Weighted clusters for the mixed-spin (1/2, 1) Heisenberg model on a bond-depleted square lattice, J = (1, 1, 0.8, 0.8)

Spins 1/2 (A and B sites) and 1 (C sites) sit on an infinite square lattice with 1/5 of its bonds removed. Its 2D cell has five sites (A1, A2, B1, B2, C), and B1(1,0) is B1 shifted by (1,0) cells. Each cell's eight bonds form four symmetry classes:
class 1, J₁ = 1: B1–C, B2–C (making three-site paths)
class 2, J₂ = 1: A1–B1(1,0), A2–B2(1,0) (making dimers)
class 3, J₃ = 0.8: A1–A2(0,−1), A1–A2(1,−1) (making chains)
class 4, J₄ = 0.8: A1–B1, A2–B2 (making dimers)
H = Σ J Sᵢ·Sⱼ counts each bond once, with ħ = 1. Bound the ground-state energy per site, e.

Bounds are rounded outwards (lower ones down, upper ones up). Unless stated otherwise, gaps and percentages come from the printed numbers.

Let c₁, c₂, c₃, c₄ be the means of ⟨S·S⟩ over each class. Then e = 0.4 c₁ + 0.4 c₂ + 0.32 c₃ + 0.32 c₄. Adding angular momenta shows c₁ + c₂ ≥ −5/4 on a two-arm star (B1, A1(−1,0), C), 2c₃ + c₄ ≥ −5/4 on a three-arm star (A1, B1, A2(0,−1), A2(1,−1)) and c₁ + c₂ + c₄ ≥ −3/2 on a three-arm star (B1, A1, A1(−1,0), C). Multiplying by 0.24, 0.16 and 0.16 and summing gives e ≥ −0.7400.

Any state bounds e from above. These repeat a unit along the given cell vectors, perhaps with commuting or disjoint gates on top, so that interval arithmetic can evaluate them on the infinite lattice.
optimized unit | repeated by | e ≤
ten unentangled spins | (1,0) (1,−2) | −0.46 + 10⁻⁶
ten spins with 16 commuting gates exp(−iθSᶻSᶻ), one a bond, in local axes | (1,0) (1,−2) | −0.6132
two 10-site clusters | (2,0) (0,2) | −0.6106
one 12-site and one 8-site cluster joined by four 4-site gates | (2,0) (1,−2) | −0.6393

For Anderson's cluster bound, spread one cell's total couplings, 2 for c₁, 2 for c₂, 1.6 for c₃ and 1.6 for c₄, over the matching terms in a cluster, to make an operator W. Averaged over its symmetry copies, ⟨W⟩ = 5e in the ground state, so e ≥ λ/5 for its lowest eigenvalue λ. The weights can be tuned, and other terms added with weights that cancel over equivalent places, since neither changes that average. These are six of 47 clusters tried with tuned weights, each the best trade-off of bound and simplicity in its size range, except IV, picked as a weaker contrast:
I, a square with three of its seven neighbours: A1, B1, A1(−1,0), A2(0,−1), A2(−1,−1), B2(0,−1), C
II, a square with five of its seven neighbours: A1, B1, A1(−1,0), A2(0,−1), A2(−1,−1), B2(0,−1), A2(1,−1), B2(1,−1), C
III, a square with six of its seven neighbours and one further site: A1, B1, A1(−1,0), A2(0,−1), A2(−1,−1), B2(0,−1), A2(1,−1), B2(1,−1), B1(−1,0), C, B2
IV, C with its two neighbours and eight further sites: C, B1, B2, A1, A2, A1(−1,0), A2(−1,0), A2(0,−1), A1(−1,1), B1(1,0), B2(1,0)
V, C with its two neighbours and ten further sites: C, B1, B2, A1, A2, A1(−1,0), A2(−1,0), A2(0,−1), A1(−1,1), B1(1,0), B2(1,0), A1(0,1), A2(1,−1)
VI, an octagon with six of its eight neighbours: A1, B1, C, B2, A2, B2(1,0), C(1,0), B1(1,0), A1(1,0), A2(1,0), A1(0,1), A2(1,−1), A1(−1,0), A2(−1,0)

The table has certified lower bounds on e, with the number of free weights in brackets. The gap is from a row's best bound to the best trial state's energy, relative to that energy's magnitude, 0.6393.
cluster | sites | bonds by class | equal weights | tuned weights | added pair terms | added four-site terms | gap | seconds
I | 7 | 1+2+3+2 | −0.7547 | −0.6972 (4) | −0.6967 (6) | −0.6966 (9) | 9.0% | <0.1
II | 9 | 1+3+4+3 | −0.7672 | −0.6891 (7) | −0.6859 (15) | −0.6853 (60) | 7.2% | 0.7
III | 11 | 2+3+4+4 | −0.7887 | −0.6841 (9) | −0.6773 (22) | not run | 5.9% | 0.6
IV | 11 | 2+4+4+2 | −0.7434 | −0.7024 (2) | −0.6999 (5) | −0.6995 (8) | 9.4% | 0.3
V | 13 | 2+4+6+2 | −0.7098 | −0.6805 (3) | −0.6757 (11) | not run | 5.7% | 1
VI | 14 | 4+4+4+4 | −0.6976 | −0.6902 (4) | −0.6788 (13) | not run | 6.2% | 11
On V, tuned weights close 42% of the gap from −0.7098 and added pair terms 6.8%. The 9 sites of II beat the 11 of IV by 0.0142.

Number the sites of V from 1 to 13. Each row's terms share its weight evenly.
for | terms | equal weight | mean in a ground state of that W | tuned weight
c₁ | 1–2, 1–3 | 2 | −0.885 | 2
c₂ | 2–6, 3–7 | 1 | −0.207 | 1.5
c₂ | 4–10, 5–11 | 1 | −0.565 | 0.5
c₃ | 4–8, 5–9 | 8/15 | −0.232 | 0.7
c₃ | 4–13, 5–12 | 8/15 | −0.270 | 0.7
c₃ | 6–8, 7–9 | 8/15 | −0.640 | 0.2
c₄ | 2–4, 3–5 | 1.6 | −0.248 | 1.6
Equal weights let c₂ be −0.565 on 4–10 but −0.207 on the equivalent 2–6. Tuning gives these two terms the weights 0.25 and 0.75, and both means become −0.339 in a mixture of the tuned W's lowest states. For total Sᶻ = 0, 1, 2, 3, 4, W's lowest levels are −3.4027, −3.4027, −3.3053, −3.1498, −2.6967, and no other sector goes below the least of them. With these rounded weights, interval Cholesky factorization proves W ≥ −3.4028, so e ≥ −0.6806. The table's −0.6805 comes from a separate certificate, with the weights tuned to seven decimals.

That optimum still tells apart operators that the lattice makes equivalent. Added terms equalize the sets (a) and (b) in turn, each the best of up to four tried, using two of the eight further free weights.
set | added terms | mean just before its turn | weight
(a) | S·S on 2–8, 3–9 | 0.210 | −0.38
(a) | S·S on 10–13, 11–12 | 0.247 | 0.38
(b) | S·S on 4–5 | 0.124 | −0.22
(b) | S·S on 6–7 | 0.203 | 0.22
The seven earlier weights are now 2, 1.31, 0.69, 0.78, 0.77, 0.05, 1.6. With this rounding, W ≥ −3.3795, so e ≥ −0.6759, a gain of 0.0047. With unrounded weights, the two steps bring 48% and 52% of the gain. The table's −0.6757 comes from a separate certificate, with all eleven free weights tuned to seven decimals.

The best lower bound is the table's entry for V with added pair terms, whose certificate isn't printed. So −0.6757 ≤ e ≤ −0.6393, which is 0.1793 to 0.2157 below the unentangled state's −0.46. Quantum Monte Carlo on 880 sites at temperature 1/20 gives an uncertified −0.6452 ± 0.0001, 84% of the way from the lower bound to the upper.
uncertified mean | optimum of cluster V | best trial state | difference × coefficient in e
c₁ | −0.8159 | −0.8259 | −0.0040
c₂ | −0.3270 | −0.2972 | 0.0119
c₃ | −0.4048 | −0.3419 | 0.0201
c₄ | −0.2778 | −0.2522 | 0.0082
The last column adds up to 0.0362, which differs from cluster V's gap of 0.0364 owing to rounding.

Retuning cluster V, without added terms, at other values of J₃ gives these bounds, beside its uncertified means:
J₃ | e ≥ | c₁ | c₂ | c₃ | c₄
0.2 | −0.5874 | −0.76 | −0.38 | −0.35 | −0.32
0.4 | −0.6169 | −0.78 | −0.37 | −0.38 | −0.30
0.6 | −0.6481 | −0.80 | −0.35 | −0.40 | −0.29
1 | −0.7137 | −0.83 | −0.33 | −0.42 | −0.26
1.2 | −0.7477 | −0.84 | −0.31 | −0.43 | −0.25
1.6 | −0.8174 | −0.86 | −0.29 | −0.44 | −0.23
Used as a trial state at another J₃, the original ground state has energy e + (0.4 c₃)(J₃ − 0.8), which can't be below that row's bound. Since e ≤ −0.6393, J₃ = 1.6 gives c₃ ≥ (−0.8174 + 0.6393)/0.32 ≥ −0.557 and J₃ = 0.2 gives c₃ ≤ (−0.5874 + 0.6393)/(−0.24) ≤ −0.216.